Relaxation rate of a facilitated spin chain with additive rates

In equilibrium the sites of an infinite chain independently hold 0 or 1, with probabilities 1/3 and 2/3. Site i is redrawn at a rate equal to the number of the sets {i − 2, i + 2}, {i + 1, i + 2} and {i − 2, i − 1, i + 1} that hold only 1's. Bound the generator's gap Δ.

All bounds are rounded outwards (lower ones down, upper ones up). The percentage width comes from the printed bounds, as does the percentage after “at least”, which is rounded down.

Minus the generator is H = Σhᵢ, where hᵢ = g(1 − average over site i), and the rate g depends on the context, which is written with a dot for that site. A site with 11 on its right is always mobile, so that string can spread to free any site, and only constants are invariant.

On 2 free sites (in parentheses) between fixed ones, the slowest blocks of H are
00(00,01,10,11)11 (and 1 more with this spectrum): [[2,−2,0,0], [−1,3,0,−2], [0,0,2,−2], [0,−1,−1,2]]/3, characteristic polynomial x(x − 1)(3x² − 6x + 2), eigenvalues 0, (3 − √3)/3, 1, (3 + √3)/3
00(01,11)10 (and 4 more with this spectrum): [[2,−2], [−1,1]]/3, eigenvalues 0, 1
01(00,01,10,11)11: [[4,−4,0,0], [−2,4,0,−2], [0,0,6,−6], [0,−1,−3,4]]/3, characteristic polynomial x(9x³ − 54x² + 92x − 36), eigenvalues 0, 0.556, 2.26, 3.18
01(01,10,11)10: [[2,0,−2], [0,2,−2], [−1,−1,2]]/3, eigenvalues 0, 2/3, 4/3
10(00,01,10,11)11: [[4,−2,−2,0], [−1,5,0,−4], [−1,0,3,−2], [0,−2,−1,3]]/3, characteristic polynomial x(x − 1)(3x² − 12x + 11), eigenvalues 0, 1, (6 − √3)/3, (6 + √3)/3
11(00,01,10,11)10: [[2,0,−2,0], [0,6,0,−6], [−1,0,3,−2], [0,−3,−1,4]]/3, characteristic polynomial x(9x³ − 45x² + 58x − 18), eigenvalues 0, 0.458, 1.38, 3.16

On 3 free sites, the slowest blocks of H are
00(000,001,010,011,100,101,110,111)11: [[2,−2,0,0,0,0,0,0], [−1,3,0,−2,0,0,0,0], [0,0,2,−2,0,0,0,0], [0,−1,−1,4,0,0,0,−2], [0,0,0,0,4,−4,0,0], [0,0,0,0,−2,4,0,−2], [0,0,0,0,0,0,6,−6], [0,0,0,−1,0,−1,−3,5]]/3, characteristic polynomial x(729x⁷ − 7290x⁶ + 28431x⁵ − 55512x⁴ + 57906x³ − 31956x² + 8600x − 864), eigenvalues 0, 0.245, 0.464, 0.633, 1.16, …
11(000,001,010,011,100,101,110,111)10: [[2,0,−2,0,0,0,0,0], [0,6,0,−4,0,−2,0,0], [−1,0,3,0,0,0,−2,0], [0,−2,0,8,0,0,0,−6], [0,0,0,0,2,0,−2,0], [0,−1,0,0,0,7,0,−6], [0,0,−1,0,−1,0,4,−2], [0,0,0,−3,0,−3,−1,7]]/3, eigenvalues 0, 0.262, 0.497, 1.14, 1.75, …
11(001,010,011,100,101,110,111)01: [[2,0,0,0,−2,0,0], [0,2,0,0,0,−2,0], [0,0,6,0,0,0,−6], [0,0,0,2,−2,0,0], [−1,0,0,−1,4,0,−2], [0,−1,0,0,0,3,−2], [0,0,−3,0,−1,−1,5]]/3, characteristic polynomial x(3x − 2)(81x⁵ − 594x⁴ + 1503x³ − 1620x² + 716x − 104), eigenvalues 0, 0.290, 0.542, 2/3, 1.38, …

Upper bounds. A test function Σₓe^(ikx)uₓ gives Δ ≤ f/S, its Dirichlet form over its variance, per site. Below, [w] is 1 where the string w occurs and 0 elsewhere. For u = [000000] at k = 0, f sums probability × rate × |change|² over one direction of each move that contributes: 00000(1→0)11 8/6561 × 1/3 × 1. S is the Fourier sum of the covariances at all distances, and both come from unrounded values. The best few distinct bounds from each length of string, with k the best multiple of π/2 or π/3 for each u:
u | mean | covariance at distance 0, 1, … | k | S | f | Δ ≤
[0] | 1/3 | 2/9 | 0 | 2/9 | 64/243 | 32/27
[00] | 1/9 | 8/81, 2/81 | 0 | 4/27 | 88/729 | 22/27
[10] | 2/9 | 14/81, −4/81 | π | 22/81 | 200/729 | 100/99
[000] | 1/27 | 26/729, 8/729, 2/729 | 0 | 46/729 | 16/729 | 8/23
[010] | 2/27 | 50/729, −4/729, 8/729 | π | 74/729 | 40/729 | 20/37
[0000] | 1/81 | 80/6561, 26/6561, 8/6561, 2/6561 | 0 | 152/6561 | 8/2187 | 3/19
[00000] | 1/243 | 242/59049, 80/59049, 26/59049, 8/59049, … | 0 | 158/19683 | 8/6561 | 12/79
[000000] | 1/729 | 0.00137, 0.000455, 80/531441, 26/531441, … | 0 | 1444/531441 | 8/19683 | 54/361
Optimizing u on 2, 3, 7, 9 sites (2, 4, 64, 256 parameters, 0.4 s) gives Δ ≤ 0.790, 0.278, 0.0924, 0.0780 at k = 0.

Lower bounds. Let εₘ be the least nonzero level of m consecutive terms with the worst fixed boundary. Terms more than 2 apart commute, so their products are ≥ 0, and ‖h‖ ≤ 3. Squaring the block and adding its translates, as Knabe did, then gives Δ ≥ (mεₘ − 2² × 3)/(m − 2), which no length below makes positive. More flexibly, a semidefinite program makes Σᵢⱼhᵢhⱼ/(m − |i − j|) − γΣhᵢ/m + Y⊗1 − 1⊗Y ≥ 0 on the block, where Y acts on the excited states of m − 1 terms, within each class of strings that they connect. Over all translates Y cancels and only distant products are missing, so H² ≥ γH and Δ ≥ γ.
m | largest matrix | εₘ ≥ | that boundary | unknowns in Y | γ | seconds
3 | 8 | 0.2450 | 00…11 | 45 | fails (≈ −0.47) | 0.06
4 | 16 | 0.1668 | 00…11 | 230 | fails (≈ −0.12) | 0.1
5 | 32 | 0.1330 | 00…11 | 1052 | 0.0176 | 0.9
6 | 64 | 0.1116 | 00…11 | 4581 | 0.0337 | 24
7 | 128 | 0.0981 | 00…11 | – | not run | 0.1
8 | 256 | 0.0886 | 00…11 | – | not run | 0.4

What mattered at m = 5. Each version of that inequality is limited by a worst block state (uncertified), whose products at distance 0, 1, … add up to about the best γ, in units of its energy. With Y = 0 it has 28, 12, 35, 14, 11% of its energy on successive terms, whereas Y forces equal shares.
version | % of its energy in the leading contexts | products by distance | γ
Y = 0 | 01·11: 68, 10·11: 14, 00·11: 10, 11·11: 5, the rest: 3 | 1.245, −0.542, −1.074, 0.072, 0.023 | none
no products beyond distance 2 | 11·10: 36, 01·11: 29, 10·11: 8, 11·11: 8, the rest: 19 | 1.245, −0.497, −0.942 | none
full | 01·11: 33, 11·10: 30, 00·11: 19, 10·11: 7, the rest: 11 | 1.1354, −0.4393, −0.7213, 0.0325, 0.0103 | 0.0176

So 0.0337 ≤ Δ ≤ 0.0780, a width of 57% of the upper bound. The level ε₈ exceeds Δ by at least 13%.